Young-diagram inequalities for the SU(3) strip of corner-sharing triangles with pendant sites

For each n ∈ ℤ, the sites aₙ, bₙ and cₙ have three states (colours), P swaps two sites, and

H = Σₙ [2 [P(aₙ, bₙ) + P(bₙ, aₙ₊₁) + P(aₙ, aₙ₊₁)] + P(bₙ, cₙ)].

Bound the ground-state energy per cell, e, in exact rationals.

Bounds and percentage ranges are rounded outwards (lower ends down, upper ends up), but values after ≈ are rounded to the nearest. The gap and percentages come from the printed bounds.

Averaged over n, let x = ⟨P(aₙ, bₙ) + P(bₙ, aₙ₊₁)⟩/2, y = ⟨P(aₙ, aₙ₊₁)⟩ and z = ⟨P(bₙ, cₙ)⟩, so that e = 4x + 2y + z. A block here is two groups of sites, with one coupling inside each and one between them. The sum P(A) of all swaps in a group equals Σ(column − row) over the boxes of its Young diagram, which has at most three rows and is written by row lengths. The swaps across are P(A; B) = P(A ∪ B) − P(A) − P(B), and α⊗β → γ gives the diagrams of A, B and A ∪ B. A block's lowest level, averaged over its images under the lattice's symmetries, is a linear inequality on the means, and a linear program combines these.

Single bonds give x ≥ −1, y ≥ −1 and z ≥ −1, so e ≥ −4 − 2 − 1 = −7. Such blocks of three gain nothing in x, y and z alone.

Blocks of four sites:
- P(a₁, b₁, a₃; a₂) is least for [21]⊗[1] → [211], at −2 − 0 = −2, so x + 2y ≥ −2 (the last optimum had −3).
- P(a₁, b₁, b₂; a₂) is least for [21]⊗[1] → [211], at −2 − 0 = −2, so 2x + y ≥ −2 (was −3).
- P(a₁, c₁, a₂; b₁) is least for [21]⊗[1] → [211], at −2 − 0 = −2, so 2x + z ≥ −2 (was −3).
Then e = (2/3)(x + 2y) + (2/3)(2x + y) + (2x + z) ≥ −4/3 − 4/3 − 2 = −14/3 ≈ −4.6667. An optimal point is x = −2/3, y = −2/3, z = −2/3.

Blocks of five sites:
- P(a₁, b₁, b₂, a₃; a₂) is least for [22]⊗[1] → [221], at −2 − 0 = −2, tied with [31]⊗[1] → [311], so x + y ≥ −1 (was −4/3).
Then e = 2(x + y) + (2x + z) ≥ −2 − 2 = −4. An optimal point is x = −1/2, y = −1/2, z = −1. Such blocks of six gain nothing in x, y and z alone.

All two-group blocks of up to six among seven consecutive sites (ordered a₁, b₁, c₁, a₂, …), with 13 unknowns, stay at −4.

From above, take products of antisymmetrized blocks. A swap is −1 inside one, and between blocks its mean is the chance of equal colours. Periods of 1, 2, 3 and 4 cells were searched.
- Single sites, repeated every two cells: give colour 1 to a₁, c₁, c₂, colour 2 to b₁, b₂ and colour 3 to a₂. Then x = 0, y = 0 and z = 0, so e ≤ 0.
- Pairs, repeated every four cells: antisymmetrize a₁b₁ in colours {1, 2}, b₂a₃ in colours {1, 2}, b₃c₃ in colours {1, 3} and a₄b₄ in colours {2, 3}; give colour 1 to c₄ and colour 3 to c₁, a₂, c₂. Then x = (−3×1 + 2×0 + 3×1/4)/8 = −9/32, y = (2×0 + 2×1/4)/4 = 1/8 and z = (3×0 − 1)/4 = −1/4, so e ≤ −9/8 = −1.125.
- Up to three sites, repeated every two cells: antisymmetrize a₁b₁a₂ in a singlet and b₂c₂ in colours {1, 2}; give colour 1 to c₁. Then x = (−2×1 + 2×1/3)/4 = −1/3, y = (−1 + 1/3)/2 = −1/3 and z = (1/3 − 1)/2 = −1/3, so e ≤ −7/3 ≈ −2.3333.

Numerically, weighted clusters of 9 sites certify e ≥ −3.577 (0.8 s for the best cluster tried), and a matrix-product state of bond dimension 32 certifies e ≤ −3.247 (4 s). The gap between the rational bounds −4 and −7/3 is 1.67, about 30% of the best upper bound's depth below the infinite-temperature energy of 7/3. By the numerical bounds, the rational lower bound's own error is 25 to 46% of that gap.

The matrix-product state has x = −0.518, y = −0.321 and z = −0.534 (uncertified). Its excess over −4, which includes its own error, is the sum of each inequality's slack times its multiplier:

inequality | slack | multiplier | product
x + y ≥ −1 | 0.161 | 2 | 0.322
2x + z ≥ −2 | 0.430 | 1 | 0.430

These products, from the rounded means, add up to 0.752.

With coupling J on the z bonds, e = 4x + 2y + Jz. Other blocks then matter too:
- 2P(a₁, a₂; b₁) − P(a₁, a₂) is least for [11]⊗[1] → [111], at 2(−3 + 1) − (−1) = −3, tied with [2]⊗[1] → [21], so 4x − y ≥ −3.

J | optimal x, y, z | e ≥
0 to 1 | −4/5, −1/5, −2/5 | −18/5 − (2/5)J
1 to 8 | −1/2, −1/2, −1 | −3 − J